Making a bootstrap see the offset charge of a loop of four Josephson junctions

Superconducting islands 1, 2 and 3 and the ground, 0, are joined by the junctions 1–0 (area 0.5), 1–3 (area 0.75), 2–0 and 2–3 (flux phase π). A junction of the default area, 1, has capacitance C and Josephson energy 1, in units of e²/2C. A further capacitance C joins each of 1–2 and 2–3. H = 4(n − g)ᵀc⁻¹(n − g) + V, where c is the capacitance matrix in units of C, nⱼ = −i ∂/∂φⱼ counts Cooper pairs, with no cut-off, the offset charges are g = (0.1, 0, 0.5), and
  V = −0.5 cos φ₁ − cos φ₂ − 0.75 cos(φ₁ − φ₃) + cos(φ₂ − φ₃).
Bound the ground energy E₀.

Bounds, including those on the charging energy, ε and the shift, are rounded outwards (lower ones down, upper ones up). Gaps and percentages come from the printed numbers.

Here c = [2.25, −1, −0.75; −1, 4, −2; −0.75, −2, 2.75], so the charging energy at g = 0 is (112n₁² + 136n₁n₂ + 160n₁n₃ + 90n₂² + 168n₂n₃ + 128n₃²)/31. With the offsets it is (2800n₁² + 3400n₁n₂ + 4000n₁n₃ + 2250n₂² + 4200n₂n₃ + 3200n₃² − 2560n₁ − 2440n₂ − 3600n₃ + 1028)/775. With uⱼ = exp(iφⱼ), n − g has the same commutators as n, so squares alone can't prove more than the ground energy at g = 0. But charges are integers, which makes each of these products P nonnegative:
  n₁(n₁ − 1), n₂(n₂ − 1), n₃(n₃ − 1), (n₁ + n₂)(n₁ + n₂ − 1), (n₁ + n₃)(n₁ + n₃ − 1), (n₂ + n₃)(n₂ + n₃ − 1), (n₁ − n₃)(n₁ − n₃ + 1), (n₁ − n₂)(n₁ − n₂ − 1), (n₂ − n₃)(n₂ − n₃ + 1), (n₁ + n₂ + n₃)(n₁ + n₂ + n₃ − 1)

Subtracting
  0.2n₁(n₁ − 1) + 0.2n₃(n₃ − 1) + 0.5(n₁ + n₃)(n₁ + n₃ − 1) + 0.4(n₂ + n₃)(n₂ + n₃ − 1) + 1.4(n₁ + n₂ + n₃)(n₁ + n₂ + n₃ − 1)
leaves the charging energy (2345n₁² + 2460n₁n₂ + 2110n₁n₃ + 1710n₂² + 2820n₂n₃ + 2525n₃² − 1865n₁ − 2090n₂ − 3325n₃ + 2056)/1550, which is at least 0.5998 for all real n. Its offset can only raise the energy, so E₀ ≥ 0.5998 + min ε, where ε is the local energy of any exp F under (469n₁² + 492n₁n₂ + 422n₁n₃ + 342n₂² + 564n₂n₃ + 505n₃²)/310 + V. Take
  F = 0.2 cos φ₁ + 0.53 cos φ₂ + 0.28 cos(φ₁ − φ₃) − 0.52 cos(φ₂ − φ₃)
  ∂₁F = −0.2 sin φ₁ − 0.28 sin(φ₁ − φ₃)
  ∂₂F = −0.53 sin φ₂ + 0.52 sin(φ₂ − φ₃)
  ∂₃F = 0.28 sin(φ₁ − φ₃) − 0.52 sin(φ₂ − φ₃)
  ε = (−1173139 − 612000 cos φ₁ − 1287400 cos φ₂ + 20880 cos φ₃ + 93800 cos 2φ₁ + 260760 cos(φ₁ + φ₂) − 779400 cos(φ₁ − φ₃) + 114888 cos(φ₁ − φ₂) + 480339 cos 2φ₂ + 1628400 cos(φ₂ − φ₃) + 144480 cos(2φ₁ − φ₃) − 89824 cos(φ₁ + φ₂ − φ₃) + 36400 cos(φ₁ − φ₂ + φ₃) + 53424 cos(φ₁ − φ₂ − φ₃) − 165360 cos(2φ₂ − φ₃) + 216384 cos(2φ₁ − 2φ₃) − 375648 cos(φ₁ + φ₂ − 2φ₃) + 382616 cos(2φ₂ − 2φ₃))/3100000
A sum of squares proves ε ≥ −1.18, so E₀ ≥ −0.5802. On the charge states (0, −1, 1), (0, −1, 2), (0, 0, 0), (0, 0, 1), (0, 1, 0), (1, 0, 0),
  H = [1118/775, 0, 0.5, −0.5, 0, 0; 0, 2918/775, 0, 0.5, 0, 0; 0.5, 0, 1028/775, 0, −0.5, −0.25; −0.5, 0.5, 0, 628/775, 0.5, −0.375; 0, 0, −0.5, 0.5, 838/775, 0; 0, 0, −0.25, −0.375, 0, 1268/775],
and the vector (0.53, −0.13, −0.46, 1, −0.71, 0.17) gives E₀ ≤ 0.07.

Level L imposes ⟨O†O⟩ ≥ 0 on products of up to L of V's exponentials, or up to L − 1 and one charge, and ⟨O†PO⟩ ≥ 0 on products of up to L − 1. The duals are checked exactly. The gap is the distance to the best upper bound, relative to the shift E₀(g) − E₀(0) ≈ 0.458.

L | free moments | lower bound without P | with P | gap | seconds
1 | 38 | −0.82 | −0.53 | 0.96 | 0.07
2 | 340 | −0.5602 | −0.1072 | 0.040 | 8

A trial state with all |nⱼ| ≤ 9 gives E₀ ≤ −0.089. At g = 0, the last bound without P and a similar trial state put E₀(0) in [−0.5602, −0.5482], so the shift lies in [0.4410, 0.4712]. At level 2 the heaviest term with P is about 1.5 O†PO, with P = (n₁ + n₂ + n₃)(n₁ + n₂ + n₃ − 1) and O ≈ 1 − 0.1u₂ − 0.1u₂⁻¹, rounded to tenths and without any smaller terms.

kept at level 2 (selected cases) | lower bound | part of the full gain
no P | −0.5602 | 0%
only ⟨P⟩ ≥ 0 | −0.2962 | 58.3%
only single islands' P | −0.4534 | 23.6%
only P = n₁(n₁ − 1) | −0.5448 | 3.4%
only P = n₂(n₂ − 1) | −0.5602 | 0%
only P = n₃(n₃ − 1) | −0.4656 | 20.9%
only P = (n₁ + n₂)(n₁ + n₂ − 1) | −0.5584 | 0.4%
only P = (n₁ + n₃)(n₁ + n₃ − 1) | −0.4806 | 17.6%
only P = (n₂ + n₃)(n₂ + n₃ − 1) | −0.3749 | 40.9%
only P = (n₁ + n₂ + n₃)(n₁ + n₂ + n₃ − 1) | −0.2646 | 65.3%
everything | −0.1072 | 100%

The last optimum without P has ⟨n⟩ = g, and its least ⟨P⟩ is ⟨(n₁ + n₂ + n₃)(n₁ + n₂ + n₃ − 1)⟩ = −0.19, which no integer charge allows.

As the first offset varies:

g₁ | E₀, from level 2 and a trial state
0 | [−0.078, −0.058]
0.2 | [−0.167, −0.148]
0.3 | [−0.214, −0.192]
0.4 | [−0.237, −0.211]